Building a superpotential for a Coulomb-plus-logarithmic potential for bottom–charm mesons, one function at a time

In the continuum in three dimensions, H = −0.4∇² + V(r), in GeV and GeV⁻¹, for a reduced mass of 1.25, with V(r) = −0.3/r + 0.6 ln r. Bound the lowest level E with ℓ = 0 and with ℓ = 1 by factorizing H. Errors are relative to the kinetic energy.

Bounds are rounded outwards (lower ones down, upper ones up). Errors come from the printed numbers, unless stated otherwise.

For ℓ = 0 and any φ(r), let A = d/dr − 1/r + φ. On reduced radial functions H = 0.4A†A + L, where L = V + 0.4(φ′ + 2φ/r − φ²), so E ≥ inf L (Barta), as A†A ≥ 0. If the solution of Au = 0 has a finite norm and energy, it gives the upper bound ⟨L⟩. Maximizing inf L is a convex problem. Of 27 candidate terms, each step adds the one that does best and can be rounded and proved in interval arithmetic, with near ties going to the shorter formula. A few of the others, picked by rank, are compared with it, using unrounded and uncertified optima. The tables give each step's bounds, L at a few radii, and the time to round and prove the lower bound. Errors are measured from the middle of the node count's interval.

1. Alone, a constant leaves an error of 28%. Using 1/(5 + r) instead would make it 1.6 times as large, and using e^(−0.2r) instead would make it 1.7 times as large. With φ = 1, L = 0.5/r − 0.4 + 0.6 ln r ≥ 0.09, tightest at r ≈ 0.83. Here u = r exp(−r).
2. Adding 1/(2 + r) removes 95% of the error. That gain would be 96% as large with e^(−r), 84% with r e^(−0.04r²) and under 1% with 1/r. With φ = 1.9 − 2.65/(2 + r), L = 1.22/r − 1.444 + 0.6 ln r − 2.12/(r(2 + r)) + 4.028/(2 + r) − 1.749/(2 + r)² ≥ 0.2139, tightest at r ≈ 0.59 and 2.4. Here u = r (2 + r)^(2.65) exp(−1.9r).
3. Adding r/√(0.25 + r²) removes 68% of the error. That gain would be 94% as large with r e^(−2r), 61% with r/(1 + r²) and under 1% with 1/r. With φ = 1.75 − 2.51/(2 + r) + 0.1062r/√(0.25 + r²), L = 1.1/r − 1.225 + 0.6 ln r + 0.12744/√(0.25 + r²) − 0.14868r/√(0.25 + r²) − 2.008/(r(2 + r)) + 3.514/(2 + r) − 0.004511376r²/(0.25 + r²) + 0.2132496r/((2 + r)√(0.25 + r²)) − 1.51604/(2 + r)² − 0.04248r²/(0.25 + r²)^(3/2) ≥ 0.2184, tightest at r ≈ 0.38 and 1.6.
4. Adding r e^(−0.5r) removes 60% of the error. That gain would be 97% as large with e^(−0.2r). With φ = 1.8 − 2.634/(2 + r) + 0.1364r/√(0.25 + r²) − 0.0587r e^(−0.5r), φ′ = 2.634/(2 + r)² + 0.2728/(1 + 4r²)^(3/2) + 0.02935(r − 2)e^(−0.5r) and L ≥ 0.21965, tightest at r ≈ 0.29, 0.92 and 2.3.
5. Adding 1/(0.5 + r) removes 45% of the error. That gain would be 29% as large with r/(4 + r²). With φ = 2 − 2/(2 + r) − 0.064r/√(0.25 + r²) − 0.126r e^(−0.5r) − 0.2883/(0.5 + r), φ′ = 2/(2 + r)² − 0.128/(1 + 4r²)^(3/2) + 0.063(r − 2)e^(−0.5r) + 1.1532/(1 + 2r)² and L ≥ 0.22003, tightest at r ≈ 0.35 and 1.3.

A validated node count gives 0.220499751 < E < 0.220499752, with a kinetic energy near 0.459.
step | lower | error | upper | error | L(0.2) | L(0.64) | L(1.2) | L(2) | L(4) | time
1 | 0.09 | 28% | 0.238 | 3.8% | 1.134 | 0.113 | 0.126 | 0.266 | 0.557 | 5 ms
2 | 0.2139 | 1.4% | 0.22061 | 0.024% | 0.3417 | 0.2146 | 0.2179 | 0.2146 | 0.2272 | 20 ms
3 | 0.2184 | 0.46% | 0.220517 | 0.0038% | 0.2357 | 0.2192 | 0.2188 | 0.2193 | 0.2462 | 50 ms
4 | 0.21965 | 0.19% | 0.2205038 | 0.00088% | 0.22603 | 0.22011 | 0.21981 | 0.21976 | 0.22436 | 80 ms
5 | 0.22003 | 0.10% | 0.22050006 | 0.000067% | 0.22286 | 0.22070 | 0.22006 | 0.22052 | 0.22019 | 90 ms

Refitting without one term multiplies the final unrounded error by 17 (a constant), 13 (1/(2 + r)), 1.0 (r/√(0.25 + r²)), 3.0 (r e^(−0.5r)) and 1.8 (1/(0.5 + r)). At step 5 the dual optimum (uncertified), the lowest-energy distribution that these terms can't rule out, puts probabilities 0.1588, 0.7624 and 0.0788 at r ≈ 0.3548, 1.295 and 3.457. Its ⟨r⟩ ≈ 1.32 and ⟨V⟩ ≈ −0.240 compare with the true 1.32 and −0.238.

For ℓ = 1, L = V + 0.4(φ′ + 4φ/r − φ²).

1. Alone, a constant leaves an error of 17%. Using 1/(10 + r) instead would make it 1.5 times as large, and using e^(−0.1r) instead would make it 1.6 times as large. With φ = 1, L = 1.3/r − 0.4 + 0.6 ln r ≥ 0.663, tightest at r ≈ 2.2. Here u = r² exp(−r).
2. Adding 1/(2 + r) removes 93% of the error. That gain would be about as large with e^(−0.5r). With φ = 1.53 − 2.5/(2 + r), L = 2.148/r − 0.93636 + 0.6 ln r − 4/(r(2 + r)) + 3.06/(2 + r) − 1.5/(2 + r)² ≥ 0.7229, tightest at r ≈ 2.6. Here u = r² (2 + r)^(5/2) exp(−1.53r).
3. Adding r/√(4 + r²) removes 91% of the error. That gain would be 98% as large with e^(−0.1r). With φ = 2.1 − 3.696/(2 + r) − 0.3856r/√(4 + r²), L = 3.06/r − 1.764 + 0.6 ln r − 0.7712/√(4 + r²) + 0.647808r/√(4 + r²) − 5.9136/(r(2 + r)) + 6.20928/(2 + r) − 0.059474944r²/(4 + r²) − 1.14014208r/((2 + r)√(4 + r²)) − 3.9857664/(2 + r)² + 0.15424r²/(4 + r²)^(3/2) ≥ 0.72709, tightest at r ≈ 1.6 and 3.4.

A validated node count gives 0.72751920 < E < 0.72751921, with a kinetic energy near 0.372.
step | lower | error | upper | error | L(0.6) | L(1.5) | L(2.4) | L(3.5) | L(6) | time
1 | 0.663 | 17% | 0.738 | 2.8% | 1.460 | 0.710 | 0.667 | 0.723 | 0.892 | 3 ms
2 | 0.7229 | 1.2% | 0.727617 | 0.026% | 0.7281 | 0.7289 | 0.7231 | 0.7280 | 0.7724 | 20 ms
3 | 0.72709 | 0.12% | 0.7275217 | 0.00067% | 0.72930 | 0.72714 | 0.72738 | 0.72711 | 0.7376 | 50 ms

At step 3 the dual optimum (uncertified), the lowest-energy distribution that these terms can't rule out, puts probabilities 0.010, 0.466 and 0.524 at r ≈ 0.396, 1.59 and 3.30. Its ⟨r⟩ ≈ 2.47 and ⟨V⟩ ≈ 0.356 compare with the true 2.49 and 0.356.

These factorizations alone put the excitation energy between 0.50658 and 0.50750.